From DQG towards DQG+T1+T2, one inequality at a time: FOO, (5e, 4o)

The model geometry is Cs, with these bond lengths in Å: O1–O2 1.18; O2–F 1.59. Angle: F–O2–O1 111°. H is the Coulomb Hamiltonian of 5 electrons in the 4 natural orbitals of a ²A″ CASSCF/cc-pVDZ solution, with 10 inner orbitals (9 a′, 1 a″) kept full. This finite model is defined by its integrals in double precision, and its lower bounds say nothing about the continuum.

Orbitals (Cs labels; main atomic weights):
1 (a″): π(O1–O2); O2 2p 68%, O1 2p 30%
2 (a′): σ(O1–O2); O2 2p 50%, O1 2p 47%
3 (a″): π*(O1–O2); O1 2p 69%, O2 2p 30%
4 (a′): σ*(O1–O2); O1 2p 40%, O2 2p 32%

The determinant Φ with occupations |2210⟩ and unpaired spins up lies at −248.8969 hartree. E is H's lowest doublet eigenvalue, in millihartree (mEh) from there, and −E will be called the correlation energy. Starting from the DQG lower bound, how much does each short violated inequality of type T1 or T2 buy?

Energy bounds are rounded outwards (lower ones down, upper ones up). The gaps and percentages that follow come from the printed numbers, and are rounded up where marked ≤.

⟨H⟩ is linear in the one- and two-electron density matrices (the moments), so its minimum under conditions that every state obeys is a lower bound, here certified in interval arithmetic. The minimizing moments are called the optimum. With annihilators a, occupations n = a†a and their total N, ⟨B†B⟩ ≥ 0 for any linear combination B of monomials aa (D), a†a† (Q) or a†a (G). For aaa (T1) or a†aa (T2), the three-electron terms cancel in ⟨B†B + BB†⟩ ≥ 0. With S_z = S = 1/2, the sum rules are ⟨X(N↑ − 3)⟩ = ⟨X(N↓ − 2)⟩ = ⟨XS₊⟩ = 0 for X = 1 or a†a.

Full CI (10 ²A″ functions) gives a state Ψ with the leading weights |2210⟩ 0.977, |1121⟩ 0.014, |2012⟩ 0.0085, |0212⟩ 0.00034 and occupations 1.985, 1.968, 1.014, 0.032. Ψ proves E ≤ −50.2719 and is numerically exact, so a lower bound's gap to that is its own slack. DQG gives E ≥ −51.084, a gap of 1.6% of the correlation energy, and DQG+T1+T2 gives E ≥ −50.2720 (≤ 0.00020%, in 0.09 s). Each step below finds a few monomials that expose a violation in the last optimum, imposes the condition on all their combinations (a small block of its matrix), and minimizes again. Progress is given as a share of the way from DQG to DQG+T1+T2. Moments are uncertified, and those of the DQG optimum include the occupations 1.984, 1.967, 1.015, 0.034.

Step 1. The optimum violates T1 on orbitals 1 [π(O1–O2)], 2 [σ(O1–O2)], 3 [π*(O1–O2)] and 4 [σ*(O1–O2)]. Take B₁ = a₄↓a₄↑a₃↓ and B₂ = a₄↓a₂↑a₁↓ (braces are anticommutators).
rounded mean of | Ψ | DQG
{B₁†, B₁} = n₃↓n₄↑n₄↓ + (1−n₃↓)(1−n₄↑)(1−n₄↓) = 1 − n₃↓ − n₄↑ − n₄↓ + n₃↓n₄↑ + n₃↓n₄↓ + n₄↑n₄↓ | 0.97682 | 0.97598
{B₂†, B₂} = n₁↓n₂↑n₄↓ + (1−n₁↓)(1−n₂↑)(1−n₄↓) | 0.00820 | 0.00856
{B₁†, B₂} = [n₄↓ + (1−n₄↓)]a†₃↓a†₄↑a₂↑a₁↓ = a†₃↓a†₄↑a₂↑a₁↓ | 0.08948 | 0.09253
In the last column the cross term's size exceeds the Cauchy–Schwarz limit √(0.97598×0.00856) = 0.09140. For B = B₁ − 10B₂, ⟨B†B + BB†⟩ = 0.97598 + 100×0.00856 − 20×0.09253 = −0.01862, against 0.00722 in Ψ. Then E ≥ −51.036, up by 0.048, and 5.9% of the way.

Step 2. The optimum violates T1 on orbitals 1 [π(O1–O2)], 2 [σ(O1–O2)], 3 [π*(O1–O2)] and 4 [σ*(O1–O2)]. Take B₁ = a₂↓a₂↑a₁↓ and B₂ = a₄↓a₃↓a₂↑.
rounded mean of | Ψ | after step 1
{B₁†, B₁} = n₁↓n₂↑n₂↓ + (1−n₁↓)(1−n₂↑)(1−n₂↓) = 1 − n₁↓ − n₂↑ − n₂↓ + n₁↓n₂↑ + n₁↓n₂↓ + n₂↑n₂↓ | 0.97682 | 0.97615
{B₂†, B₂} = n₂↑n₃↓n₄↓ + (1−n₂↑)(1−n₃↓)(1−n₄↓) | 0.00579 | 0.00586
{B₁†, B₂} = −[n₂↑ + (1−n₂↑)]a†₁↓a†₂↓a₄↓a₃↓ = −a†₁↓a†₂↓a₄↓a₃↓ | −0.07489 | −0.07777
In the last column the cross term's size exceeds the Cauchy–Schwarz limit √(0.97615×0.00586) = 0.07563. For B = B₁ + 11B₂, ⟨B†B + BB†⟩ = 0.97615 + 121×0.00586 − 22×0.07777 = −0.02573, against 0.02983 in Ψ. Then E ≥ −50.904, up by 0.132, and 22% of the way.

Step 3. The optimum violates T1 on orbitals 1 [π(O1–O2)], 2 [σ(O1–O2)] and 4 [σ*(O1–O2)]. Take B₁ = a₂↓a₂↑a₁↓ and B₂ = a₄↓a₄↑a₁↓.
rounded mean of | Ψ | after step 2
{B₁†, B₁} = n₁↓n₂↑n₂↓ + (1−n₁↓)(1−n₂↑)(1−n₂↓) = 1 − n₁↓ − n₂↑ − n₂↓ + n₁↓n₂↑ + n₁↓n₂↓ + n₂↑n₂↓ | 0.9768 | 0.9768
{B₂†, B₂} = n₁↓n₄↑n₄↓ + (1−n₁↓)(1−n₄↑)(1−n₄↓) | 0.0085 | 0.0082
{B₁†, B₂} = [n₁↓ + (1−n₁↓)]a†₂↑a†₂↓a₄↓a₄↑ = a†₂↑a†₂↓a₄↓a₄↑ | −0.0913 | −0.0929
For B = B₁ + 10B₂, the last column gives ⟨B†B + BB†⟩ = 0.9768 + 100×0.0082 − 20×0.0929 = −0.0612, against 0.0008 in Ψ. Then E ≥ −50.807, up by 0.097, and 34% of the way.

Step 4. The optimum violates T1 on orbitals 1 [π(O1–O2)], 2 [σ(O1–O2)], 3 [π*(O1–O2)] and 4 [σ*(O1–O2)]. Take B₁ = a₄↓a₄↑a₃↓, B₂ = a₃↓a₂↓a₂↑ and B₃ = a₄↓a₂↑a₁↓.
rounded mean of | Ψ | after step 3
{B₁†, B₁} = n₃↓n₄↑n₄↓ + (1−n₃↓)(1−n₄↑)(1−n₄↓) = 1 − n₃↓ − n₄↑ − n₄↓ + n₃↓n₄↑ + n₃↓n₄↓ + n₄↑n₄↓ | 0.97682 | 0.97629
{B₂†, B₂} = n₂↑n₂↓n₃↓ + (1−n₂↑)(1−n₂↓)(1−n₃↓) | 0.00855 | 0.00873
{B₃†, B₃} = n₁↓n₂↑n₄↓ + (1−n₁↓)(1−n₂↑)(1−n₄↓) | 0.00820 | 0.00855
{B₁†, B₂} = [n₃↓ + (1−n₃↓)]a†₄↑a†₄↓a₂↓a₂↑ = a†₄↑a†₄↓a₂↓a₂↑ | −0.09134 | −0.09262
{B₁†, B₃} = [n₄↓ + (1−n₄↓)]a†₃↓a†₄↑a₂↑a₁↓ = a†₃↓a†₄↑a₂↑a₁↓ | 0.08948 | 0.09134
{B₂†, B₃} = −[n₂↑ + (1−n₂↑)]a†₂↓a†₃↓a₄↓a₁↓ = −a†₂↓a†₃↓a₄↓a₁↓ | −0.00836 | −0.00827
For B = B₁ + 5B₂ − 5B₃, the last column gives ⟨B†B + BB†⟩ = 0.97629 + 25×0.00873 + 25×0.00855 − 10×0.09262 − 10×0.09134 + 50×0.00827 = −0.01781, against 0.00537 in Ψ. Then E ≥ −50.762, up by 0.045, and 40% of the way.

Step 5. The optimum violates T1 on orbitals 1 [π(O1–O2)], 2 [σ(O1–O2)], 3 [π*(O1–O2)] and 4 [σ*(O1–O2)]. Take B₁ = a₂↓a₂↑a₁↓, B₂ = a₄↓a₄↑a₁↓ and B₃ = a₄↓a₃↓a₂↑.
rounded mean of | Ψ | after step 4
{B₁†, B₁} = n₁↓n₂↑n₂↓ + (1−n₁↓)(1−n₂↑)(1−n₂↓) = 1 − n₁↓ − n₂↑ − n₂↓ + n₁↓n₂↑ + n₁↓n₂↓ + n₂↑n₂↓ | 0.9768 | 0.9765
{B₂†, B₂} = n₁↓n₄↑n₄↓ + (1−n₁↓)(1−n₄↑)(1−n₄↓) | 0.0085 | 0.0088
{B₃†, B₃} = n₂↑n₃↓n₄↓ + (1−n₂↑)(1−n₃↓)(1−n₄↓) | 0.0058 | 0.0060
{B₁†, B₂} = [n₁↓ + (1−n₁↓)]a†₂↑a†₂↓a₄↓a₄↑ = a†₂↑a†₂↓a₄↓a₄↑ | −0.0913 | −0.0929
{B₁†, B₃} = −[n₂↑ + (1−n₂↑)]a†₁↓a†₂↓a₄↓a₃↓ = −a†₁↓a†₂↓a₄↓a₃↓ | −0.0749 | −0.0766
{B₂†, B₃} = [n₄↓ + (1−n₄↓)]a†₁↓a†₄↑a₃↓a₂↑ = a†₁↓a†₄↑a₃↓a₂↑ | 0.0070 | 0.0066
For B = B₁ + 6B₂ + 6B₃, the last column gives ⟨B†B + BB†⟩ = 0.9765 + 36×0.0088 + 36×0.0060 − 12×0.0929 − 12×0.0766 + 72×0.0066 = −0.0495, against 0.0012 in Ψ. Then E ≥ −50.605, up by 0.157, and 59% of the way.

Step 6. The optimum violates T1 on orbitals 1 [π(O1–O2)], 2 [σ(O1–O2)], 3 [π*(O1–O2)] and 4 [σ*(O1–O2)]. Take B₁ = a₂↓a₂↑a₁↓, B₂ = a₄↓a₂↑a₁↓ and B₃ = a₄↓a₃↓a₂↑.
rounded mean of | Ψ | after step 5
{B₁†, B₁} = n₁↓n₂↑n₂↓ + (1−n₁↓)(1−n₂↑)(1−n₂↓) = 1 − n₁↓ − n₂↑ − n₂↓ + n₁↓n₂↑ + n₁↓n₂↓ + n₂↑n₂↓ | 0.97682 | 0.97632
{B₂†, B₂} = n₁↓n₂↑n₄↓ + (1−n₁↓)(1−n₂↑)(1−n₄↓) | 0.00820 | 0.00848
{B₃†, B₃} = n₂↑n₃↓n₄↓ + (1−n₂↑)(1−n₃↓)(1−n₄↓) | 0.00579 | 0.00592
{B₁†, B₂} = [n₁↓n₂↑ − (1−n₁↓)(1−n₂↑)]a†₂↓a₄↓ = −(1 − n₁↓ − n₂↑)a†₂↓a₄↓ | 0.00245 | −0.00136
{B₁†, B₃} = −[n₂↑ + (1−n₂↑)]a†₁↓a†₂↓a₄↓a₃↓ = −a†₁↓a†₂↓a₄↓a₃↓ | −0.07489 | −0.07596
{B₂†, B₃} = −[n₂↑n₄↓ − (1−n₂↑)(1−n₄↓)]a†₁↓a₃↓ = (1 − n₂↑ − n₄↓)a†₁↓a₃↓ | −0.00079 | −0.00155
For B = B₁ + 2B₂ + 12B₃, the last column gives ⟨B†B + BB†⟩ = 0.97632 + 4×0.00848 + 144×0.00592 − 4×0.00136 − 24×0.07596 − 48×0.00155 = −0.04016, against 0.01790 in Ψ. Then E ≥ −50.527, up by 0.078, and 69% of the way.

Step 7. The optimum violates T1 on orbitals 1 [π(O1–O2)], 2 [σ(O1–O2)] and 4 [σ*(O1–O2)]. Take B₁ = a₂↓a₁↓a₁↑ and B₂ = a₄↓a₄↑a₂↓.
rounded mean of | Ψ | after step 6
{B₁†, B₁} = n₁↑n₁↓n₂↓ + (1−n₁↑)(1−n₁↓)(1−n₂↓) = 1 − n₁↑ − n₁↓ − n₂↓ + n₁↑n₁↓ + n₁↑n₂↓ + n₁↓n₂↓ | 0.97674 | 0.97613
{B₂†, B₂} = n₂↓n₄↑n₄↓ + (1−n₂↓)(1−n₄↑)(1−n₄↓) | 0.00034 | 0.00020
{B₁†, B₂} = [n₂↓ + (1−n₂↓)]a†₁↑a†₁↓a₄↓a₄↑ = a†₁↑a†₁↓a₄↓a₄↑ | −0.01830 | −0.01949
For B = B₁ + 35B₂, the last column gives ⟨B†B + BB†⟩ = 0.97613 + 1225×0.00020 − 70×0.01949 = −0.14317, against 0.11224 in Ψ. Then E ≥ −50.497, up by 0.030, and 72% of the way.

Step 8. The optimum violates T1 on orbitals 1 [π(O1–O2)], 2 [σ(O1–O2)], 3 [π*(O1–O2)] and 4 [σ*(O1–O2)]. Take B₁ = a₄↓a₄↑a₃↓ and B₂ = a₄↓a₂↓a₁↑.
rounded mean of | Ψ | after step 7
{B₁†, B₁} = n₃↓n₄↑n₄↓ + (1−n₃↓)(1−n₄↑)(1−n₄↓) = 1 − n₃↓ − n₄↑ − n₄↓ + n₃↓n₄↑ + n₃↓n₄↓ + n₄↑n₄↓ | 0.97682 | 0.97639
{B₂†, B₂} = n₁↑n₂↓n₄↓ + (1−n₁↑)(1−n₂↓)(1−n₄↓) | 0.00022 | −0.00006
{B₁†, B₂} = [n₄↓ + (1−n₄↓)]a†₃↓a†₄↑a₂↓a₁↑ = a†₃↓a†₄↑a₂↓a₁↑ | −0.01449 | −0.01265
The last column's −0.00006 for B₂ is already impossible, and the cross term makes it worse. For B = B₁ + 45B₂, ⟨B†B + BB†⟩ = 0.97639 − 2025×0.00006 − 90×0.01265 = −0.28361, against 0.11822 in Ψ. Then E ≥ −50.470, up by 0.027, and 76% of the way.

Some later steps, taken in the same way:
step | type | the block's lowest eigenvalue | E ≥ | of the way | gap over −E
10 | T1 | −0.00052 | −50.352 | 90% | 0.16%
15 | T1 | −0.000004 | −50.273 | 99.9% | 0.0022%

At step 10, withdrawing the block of step 1, 2, 3, 4, 5, 6, 7 or 8 would cost under 0.001, under 0.001, under 0.001, 0.131, 0.163, 0.055, 0.066 or 0.120 mEh. After step 15 the search finds nothing more to add.